A particle in a floor plan of 15 rectangles

· · A B C · ·
D E F G H I J
K L M N O · ·

The columns are 2, 1, 3, 1, 4, 2 and 1 wide, and the rows, from the top, 4, 2 and 3 high. Bound the lowest eigenvalue λ of the continuum −∇² in the lettered region, with ψ = 0 on its walls. Where is the coarse lower bound's slack?

Bounds are rounded outwards (lower ones down, upper ones up). Gaps come from the printed bounds.

Enlarging the region lowers λ, so the enclosing 14×9 box gives λ ≥ π²(1/196 + 1/81) ≥ 0.1722. Rounding it into a disc of the same area 93 also lowers it (Faber–Krahn), so λ ≥ 2.4048²π/93 ≥ 0.1953. Along a wall-to-wall chord of length ℓ, the kinetic energy is at least π²/ℓ² per unit probability. Summed over the axis-parallel chords through a point, 1/ℓ² is 1/196 + 1/81 = 277/15876 in F, G and H; 1/121 + 1/81 = 202/9801 in M, N and O; 1/81 + 1/64 = 145/5184 in A, B and C; 1/196 + 1/25 = 221/4900 in D and E; 1/121 + 1/25 = 146/3025 in K and L; 1/196 + 1/4 = 25/98 in I and J. So λ ≥ 277π²/15876 ≥ 0.1722.

The inscribed 8×9 rectangle ABCFGHMNO gives λ ≤ 145π²/5184 ≤ 0.2761. A better trial state mixes the normalized ground states of two rectangles, each extended by zero: u₁ on ABCFGHMNO (8×9, level 0.2761) and u₂ on DEFGHKLMNO (11×5, level 0.4764). Where they overlap, (∫uᵢuⱼ, ∫∇uᵢ·∇uⱼ) is (0.588, 0.120) for u₁u₂. These are rounded to the safe side, and ψ = 5u₁ + u₂ has ∫ψ² ≥ 31.88 and ∫|∇ψ|² ≤ 8.5789, so λ ≤ 0.2691.

Hersch's method gives each shared edge its own number p, and adds p∫ψ² over that edge to the energy on one side and −p∫ψ² on the other, which changes nothing in total. Each rectangle then separates into intervals with these Robin coefficients at their ends (∞ at walls), and λ is at least the lowest rectangle's level. The table gives each interval's two coefficients and its ground state, with rounded constants and coordinates measured within the rectangle, and adds up the exact levels, each rounded down.

rectangle | x ends: ground state | y ends: ground state | level ≥
A | (∞, −0.1): sin(0.451x) | (−0.19, ∞): sin(0.207(4−y)) | 0.2032 + 0.0428 = 0.2460
B | (0.1, 0.03): cos(0.357x − 0.27) | (−0.08, ∞): sin(0.334(4−y)) | 0.1274 + 0.1114 = 0.2388
C | (−0.03, ∞): sin(0.373(4−x)) | (−0.1, ∞): sin(0.316(4−y)) | 0.1388 + 0.0999 = 0.2387
D | (∞, −0.67): sinh(0.523x) | (−0.09, ∞): sin(0.724(2−y)) | −0.2731 + 0.5234 = 0.2503
E | (0.67, −0.67): exp(0.67x) | (0.08, ∞): sin(0.833(2−y)) | −0.4489 + 0.6943 = 0.2454
F | (0.67, −0.08): sin(0.297x + 0.42) | (0.13, 0.19): cos(0.389y − 0.32) | 0.0881 + 0.1510 = 0.2391
G | (0.08, 0.05): cos(0.358x − 0.22) | (0.16, 0.08): cos(0.338y − 0.44) | 0.1283 + 0.1139 = 0.2422
H | (−0.05, 1.49): sin(0.302(4−x) + 0.20) | (0.22, 0.1): cos(0.386y − 0.52) | 0.0910 + 0.1488 = 0.2398
I | (−1.49, 1.65): sinh(1.49(2−x) + 1.5) | (∞, ∞): sin(πy/2) | −2.2190 + 2.4674 = 0.2484
J | (−1.65, ∞): sinh(1.49(1−x)) | (∞, ∞): sin(πy/2) | −2.2222 + 2.4674 = 0.2452
K | (∞, −0.56): sinh(0.304x) | (∞, 0.09): sin(0.575y) | −0.0922 + 0.3309 = 0.2387
L | (0.56, −0.34): sin(0.166x + 0.29) | (∞, −0.08): sin(0.467y) | 0.0275 + 0.2181 = 0.2456
M | (0.34, −0.05): cos(0.247x − 0.94) | (∞, −0.13): sin(0.425y) | 0.0612 + 0.1802 = 0.2414
N | (0.05, 0.04): cos(0.299x − 0.17) | (∞, −0.16): sin(0.395y) | 0.0893 + 0.1563 = 0.2456
O | (−0.04, ∞): sin(0.365(4−x)) | (∞, −0.22): sin(0.325y) | 0.1335 + 0.1059 = 0.2394

Hence λ ≥ 0.2387, set by C and K. Subdividing tightens this. Each row below uses the optimal p on its grid for the lower bound, and Rayleigh–Ritz with piecewise biquadratic functions for the upper one. Graded parts grow as 1:3:5:… from both ends.

parts per side | numbers p | functions | lower | upper | gap/upper | time
1 | 20 | 41 | 0.2408 | 0.2515 | 4.3% | 6 ms
2 equal | 100 | 201 | 0.2440 | 0.2497 | 2.3% | 20 ms
4 equal | 440 | 881 | 0.2464 | 0.2492 | 1.1% | 30 ms
8 equal | 1840 | 3681 | 0.2477 | 0.2490 | 0.52% | 0.1 s
8 graded | 1840 | 3681 | 0.24825 | 0.24885 | 0.24% | 0.1 s
16 graded | 7520 | 15041 | 0.24864 | 0.24882 | 0.072% | 0.8 s

The certificate's 0.2387 closes 81% of the gap between Faber–Krahn's 0.1953 and the upper bound 0.24882.

With undivided rectangles, the best p makes all 15 levels equal, and their Lagrange multipliers act as probabilities. On the best trial state the 15 inequalities have a total slack of 0.24882 − 0.2408 ≈ 0.0080. The shares, uncertified, are:

rectangle | multiplier | trial probability | slack
H | 18.2% | 18.4% | 25.1%
C | 15.3% | 15.7% | 2.3%
F | 15.4% | 14.7% | 49.8%
A | 9.6% | 9.6% | 8.5%
G | 8.7% | 9.2% | 0.4%
M | 9.4% | 9.1% | 3.2%
O | 8.4% | 8.8% | 2.3%
B | 7.8% | 7.8% | 0.4%
N | 4.5% | 4.7% | 0.1%
L | 1.1% | 0.8% | 0.6%
E | 0.8% | 0.6% | 5.4%
I | 0.1% | 0.1% | 1.8%
the other three together | 0.7% | 0.5% | 0.1%